Cutting planes from counting electrons and coupling spins: 6 electrons in 6 orbitals of Mn(NH₂)(CO) with its N–H4 bond stretched to 1.15 Å

Mn(NH₂)(CO), linear at the metal, with its N–H4 bond stretched from 1.02 to 1.15 Å. It lies in the xy plane. We keep 6 electrons in 6 localized ROHF/def2-SVP orbitals of the quintet, and freeze the other 42. Filled in the mean field: 1 = σ(N–H4). Half filled: 2 = dxy(Mn), 3 = d(Mn), 4 = dxz(Mn), 5 = π*(C–O). Empty: 6 = σ*(N–H4).

H = Σ h_pq E_pq + ½ Σ (pq|rs)(E_pq E_rs − δ_qr E_ps), where E_pq = a_p†a_q + b_p†b_q, and a and b annihilate up and down electrons. Our bounds are for this finite model, defined by these rounded integrals, with h_pq = h_qp, (pq|rs) = (qp|rs) = (rs|pq) and all others zero. Repulsion integrals under 2 were replaced by their mean field. All energies are in millihartree.
h11 = −2159, h22 = −2895, h33 = −2891, h44 = −2886, h55 = −1299, h66 = −1385, h12 = −57, h13 = 21, h15 = 8, h16 = −153, h23 = 4, h25 = 31, h26 = 47, h35 = −2, h56 = 17
(11|11) = 684, (11|22) = 234, (11|33) = 224, (11|44) = 224, (11|55) = 133, (11|66) = 636, (22|22) = 868, (22|33) = 803, (22|44) = 798, (22|55) = 275, (22|66) = 229, (33|33) = 852, (33|44) = 818, (33|55) = 270, (33|66) = 219, (44|44) = 863, (44|55) = 269, (44|66) = 218, (55|55) = 396, (55|66) = 131, (66|66) = 646
(12|12) = 3, (16|16) = 169, (23|23) = 30, (24|24) = 34, (25|25) = 6, (26|26) = 3, (34|34) = 20, (35|35) = 4, (45|45) = 2
(11|12) = −26, (11|13) = 3, (11|15) = 11, (11|16) = 43, (11|23) = −2, (11|25) = −10, (11|26) = 10, (11|35) = 2, (11|56) = −10, (22|12) = 26, (22|13) = −8, (22|15) = −6, (22|16) = 35, (22|25) = −34, (22|26) = −32, (33|12) = 24, (33|13) = −8, (33|15) = −6, (33|16) = 32, (33|25) = −30, (33|26) = −29, (44|12) = 24, (44|13) = −7, (44|15) = −5, (44|16) = 32, (44|25) = −30, (44|26) = −29, (55|12) = 6, (55|13) = −2, (55|15) = −2, (55|16) = 11, (55|25) = 12, (55|26) = −7, (55|56) = 9, (66|12) = −24, (66|13) = 3, (66|15) = 11, (66|16) = 20, (66|25) = −10, (66|26) = 12, (66|35) = 2, (66|56) = −11
(12|16) = 5, (12|26) = −2, (15|16) = −3, (16|25) = −2, (16|26) = −11, (16|36) = 2, (16|56) = 5, (23|35) = −2, (24|45) = −2, (24|46) = −2

How far can a lower bound on the energy E of the lowest quintet be raised by linear inequalities that can be derived by hand, with no new matrix conditions? The variational 2-RDM (two-electron reduced density matrix) lower bound, or bootstrap, is a semidefinite program. Its unknowns are the one- and two-body moments (expectation values), and it minimizes ⟨H⟩ under conditions that the true state meets. The moments that it finds, the minimizer, need not be those of any state. They can be taken real, and averaged over spin rotations and the changes of orbitals' signs that leave H unchanged. For an open shell, averaging over rotations makes the program smaller but the bound weaker. We start with the sum rules ⟨N⟩ = 6, ⟨E_pq N⟩ = 6⟨E_pq⟩ and ⟨S²⟩ = 6, and with ⟨O†O⟩ ≥ 0 for every O that removes two electrons (the P condition), adds two (Q) or moves one (G). At each step we try several further conditions, and keep the cheapest that gains at least half as much as the best.

For orbital 1, say, n1 = E11, m1 = 2 − n1, q1 = n1 − 1, S1 is its spin, and z1, s1 and d1 project on zero, single and double occupation. A configuration lists the number of electrons in each orbital. The upper bound comes from a truncated configuration-interaction (CI) trial state, here CI in the configurations 211110, 011112, 101112 and 111111, at −8860.311. Its main configurations, with their weights rounded down, are 211110 98.7%, 011112 1.2%. We build several such states with the help of full CI, which is affordable here, and pick one with a small error. Full CI also guides the search, by showing how much is left to gain. Numbers are computed in floating point unless they are called proved. Proved bounds are rounded outwards. Unproved energies and gains can be off by 1 in their last digit, as we round them so that they add up. Working uses the printed numbers, an expectation value given without working uses the unrounded moments, and a 0 may be a small number rounded.

Step 1. P, Q and G give −8861.366, which leaves a gap of 1.055. We show a few of the moments, rounded, in units of 10⁻⁴. We mostly pick ones that differ a lot from the trial state's, or that a test below depends on.
moment | meaning | trial state | minimizer
z1 | σ(N–H4) empty | 127 | 139
S1·S3 | spin correlation of σ(N–H4) and d(Mn) | 0 | 70
S1·S4 | spin correlation of σ(N–H4) and dxz(Mn) | 0 | 71
S2·S5 | spin correlation of dxy(Mn) and π*(C–O) | 2500 | 2215
S3·S6 | spin correlation of d(Mn) and σ*(N–H4) | 0 | 70
E52 | an electron from dxy(Mn) to π*(C–O) | 0 | 155
E61² | a pair from σ(N–H4) to σ*(N–H4) | −2242 | −2341
Against the trial state, the minimizer changes the terms of H that move no electrons by +3.39. Among the others, it saves most on moving an electron from dxy(Mn) to π*(C–O) (−2.41), then a pair from σ(N–H4) to σ*(N–H4) (−1.68).

To find the numbered tests, we scan thousands of simple inequalities at the minimizer, and pick a few that it breaks, favouring short ones with a large estimated gain.

(1) An odd number of electrons in dxz(Mn) leaves a net spin. With Y = q4 and T = 2 S1 − S4, Y + 2Tz is odd, so its square is at least 1, and averaging over rotations gives 3Y² + 4T² ≥ 3.
⟨Y²⟩ = ⟨1 − s4⟩ = 10000 − 10000 = 0
⟨T²⟩ = ⟨3 s1 + ¾ s4 − 4 S1·S4⟩ = 3(4) + ¾(10000) − 4(71) = 7228
⟨3Y² + 4T² − 3⟩ = 3(0) + 4(7228) − 30000 = −1088, which is impossible. The trial state gives 13.7.

(2) Let F be the part of H on σ(N–H4), d(Mn) and σ*(N–H4), with the mean field of electrons outside (1 in orbital 2, 1 in orbital 4, 1 in orbital 5), which makes h11 = −1569.5, h33 = −1027, h66 = −808.5, h13 = 4, h16 = −74 and h36 = 0.
Diagonalizing it for each number of electrons and spin that can occur there, and rounding down to eighths, shows that F is at least: (0, 0) 0, (1, ½) −1576.75, (2, 0) −2476.375, (2, 1) −2374.875, (3, ½) −3053.25, (3, 3/2) −2495, (4, 0) −2782.625, (4, 1) −2521.25, (5, ½) −2032.5, (6, 0) −650.
With X = n1 + n3 + n6 − 3 and T = S1 + S3 + S6, it follows that F ≥ L = −3192.75 − 114 X + 312 X² + 186 T². This is a subsystem constraint.
As plain numbers, the minimizer has ⟨F⟩ = −3052.84, ⟨X⟩ = 0, ⟨X²⟩ = 0 and ⟨T²⟩ = 0.7788, so ⟨F − L⟩ = −3052.84 + 3192.75 + 114(0) − 312(0) − 186(0.7788) ≈ −4.95, which is impossible. The trial state gives 0.17.

(3) While σ(N–H4) holds one electron, the other orbitals have spin 3/2 or 5/2, to make 2 in all. Then S1·S = ½(S² + S1² − (S − S1)²) is 3/2 or −1. So S1·S ≤ (3/2) s1.
⟨S1·S⟩ = ⟨¾ s1 + S1·S2 + S1·S3 + S1·S4 + S1·S5 + S1·S6⟩ = ¾(4) + 67 + 70 + 71 + 70 + 1 = 282
⟨(3/2) s1 − S1·S⟩ = (3/2)(4) − 282 = −276, which is impossible. The trial state gives 1.

A triangle inequality says that the probabilities of an occupation pattern on three spin orbitals and of its opposite have a nonnegative sum.
A condition's cost is its number of Lagrange multipliers: one for an equation or inequality, and r(r + 1)/2 for each spin block with r rows, which makes 2034 for P, Q and G. Its gain is the rise in the bound when we add it and solve again.
condition | cost | gain
(1) alone | 1 | 0.120
(2) alone | 1 | 0.235
(3) alone | 1 | 0.412
(1), (2) and (3) | 3 | 0.448
(3) for every choice of orbitals | 6 | 0.863
(1) for every choice of orbitals | 30 | 0.829
all triangle inequalities | 440 | 0.844
We keep (1), (2) and (3), and the gap falls to 0.607.

Step 2.
moment | meaning | trial state | minimizer
d6 | σ*(N–H4) doubly occupied | 128 | 135
S1·S3 | spin correlation of σ(N–H4) and d(Mn) | 0 | −52
S4·S6 | spin correlation of dxz(Mn) and σ*(N–H4) | 0 | 67
S5·S6 | spin correlation of π*(C–O) and σ*(N–H4) | 0 | 66
E52 | an electron from dxy(Mn) to π*(C–O) | 0 | 73

(4) While σ*(N–H4) holds one electron, the other orbitals have spin 3/2 or 5/2, to make 2 in all. Then S6·S = ½(S² + S6² − (S − S6)²) is 3/2 or −1. So S6·S ≤ (3/2) s6.
⟨S6·S⟩ = ⟨¾ s6 + S1·S6 + S2·S6 + S3·S6 + S4·S6 + S5·S6⟩ = ¾(2) + 0 + 33 + 61 + 67 + 66 = 228.5
⟨(3/2) s6 − S6·S⟩ = (3/2)(2) − 228.5 = −225.5, which is impossible. The trial state gives 0.1.

(5) W = S1·S6 − S5·S6 vanishes unless σ*(N–H4) has an unpaired electron. If only orbital 1 has one too, W ≥ −¾, and if only 5 has, W ≥ −¼. If both have, W is 0 in the quartet and ±½√3 in the doublets. So, rounding down, W ≥ −⅞ s6.
⟨⅞ s6 + S1·S6 − S5·S6⟩ = ⅞(2) + 0 − 66 ≈ −64, which is impossible. The trial state gives 0.1.

(6) The spin of σ(N–H4) can't pair fully with d(Mn) and σ*(N–H4) at once. They have spin j ≤ 1, and its product with a spin ½ is at least −(j + 1)/2. So S1·(S3 + S6) ≥ −s1.
⟨s1 + S1·S3 + S1·S6⟩ = 3 + (−52) + 0 = −49, which is impossible. The trial state gives 1.3.

condition | cost | gain
(4) alone | 1 | 0.405
(5) alone | 1 | 0.124
(6) alone | 1 | 0.068
(4), (5) and (6) | 3 | 0.405
(4) for every choice of orbitals | 6 | 0.416
(6) for every choice of orbitals | 60 | 0.072
(5) for every choice of orbitals | 120 | 0.400
all triangle inequalities | 440 | 0.404
We keep (4) alone, and the gap falls to 0.202.

Step 3. The unit is now 10⁻⁵.
moment | meaning | trial state | minimizer
z1 | σ(N–H4) empty | 1273 | 1290
S1·S2 | spin correlation of σ(N–H4) and dxy(Mn) | −3 | −280
S2·S6 | spin correlation of dxy(Mn) and σ*(N–H4) | 1 | −204
S4·S6 | spin correlation of dxz(Mn) and σ*(N–H4) | 1 | 293
E62 | an electron from dxy(Mn) to σ*(N–H4) | 1 | 271

(7) The spin of dxy(Mn) can couple to σ(N–H4) only while that holds one electron, and S1·S2 is −¾ in a singlet and ¼ in a triplet. So S1·S2 ≥ −¾ s1.
⟨¾ s1 + S1·S2⟩ = ¾(26) + (−280) = −260.5, which is impossible. The trial state gives 7.2.

(8) W = 2 S2·S6 − S4·S6 vanishes unless σ*(N–H4) has an unpaired electron. If only orbital 2 has one too, W ≥ −3/2, and if only 4 has, W ≥ −¼. If both have, W is ¼ in the quartet and −¼ ± ½√7 in the doublets. So, rounding down, W ≥ −(13/8) s6.
⟨(13/8) s6 + 2 S2·S6 − S4·S6⟩ = (13/8)(12) + 2(−204) − 293 = −681.5, which is impossible. The trial state gives 9.1.

(9) An odd number of electrons in σ(N–H4), dxy(Mn) and σ*(N–H4) leaves a net spin. With Y = m1 − q2 − n6 and T = S1 + S2 + S6, Y + 2Tz is odd, so 3Y² + 4T² ≥ 3.
⟨Y²⟩ = ⟨1 + m1 + n6 + 2 z1 − s2 + 2 d6 − 2 m1q2 − 2 m1n6 + 2 q2n6⟩ = 100000 + 2606 + 2608 + 2(1290) − 99979 + 2(1298) − 2(44) − 2(5183) + 2(24) = 5
⟨T²⟩ = ⟨¾ s1 + ¾ s2 + ¾ s6 + 2 S1·S2 + 2 S1·S6 + 2 S2·S6⟩ = ¾(26) + ¾(99979) + ¾(12) + 2(−280) + 2(−1) + 2(−204) ≈ 74043
⟨3Y² + 4T² − 3⟩ = 3(5) + 4(74043) − 300000 = −3813, which is impossible. The trial state gives 0.1.

condition | cost | gain
(7) alone | 1 | 0.004
(8) alone | 1 | 0.005
(9) alone | 1 | 0.009
(9) for every choice of orbitals | 20 | 0.010
(7) for every choice of orbitals | 30 | 0.010
(8) for every choice of orbitals | 120 | 0.010
(5) for every choice of orbitals | 120 | 0.010
all triangle inequalities | 440 | 0.011
The last addition has cut the gain of (5) for every choice of orbitals from 0.400 to 0.010. We keep (9) alone, and the gap falls to 0.193.

In one more step we solve with 7 conditions, but the one that we would keep narrows the gap by under 1%. We stop without it.

Erdahl's T1 condition is ⟨O†O + OO†⟩ ≥ 0 for any sum O of products of three annihilators. The three-body terms cancel. T2 is like T1, but for products of a creator followed by two annihilators. T2′ extends T2 by letting each of its two squares add its own single annihilators, on any of the same orbitals, to O.
These three additions cost 5, and close 82% of the gap. Leaving out each addition in turn would lose 0.563, 0.414 and 0.009. For comparison, P, Q and G would leave 0.116 with all of T1 at a cost of 2695, or 0.113 with all of T2′ at a cost of 30201. On top of all of T2′, our inequalities would add next to nothing.

For the member of the multiplet with Sz = S, which S₊ annihilates, instead of the average over rotations, P, Q and G alone would cost 5772 and leave an energy gap of 0.113.

For the conditions that we kept, the Lagrange multipliers write H as a constant plus terms with nonnegative expectation values (a sum-of-squares certificate, too long to print). Rounding them and the trial state, checking in exact arithmetic and rounding the result outwards proves −8860.504 ≤ E ≤ −8860.310.
Evaluating the certificate in the trial state shows where the remaining gap is, rounded so as to add up: 0.030 in P, 0.032 in Q, 0.125 in G, 0.005 in (1), (2) and (3) and 0.001 in (4). The other condition has under 0.001. Full CI gives −8860.424, so 0.113 of the gap is the trial state's own error.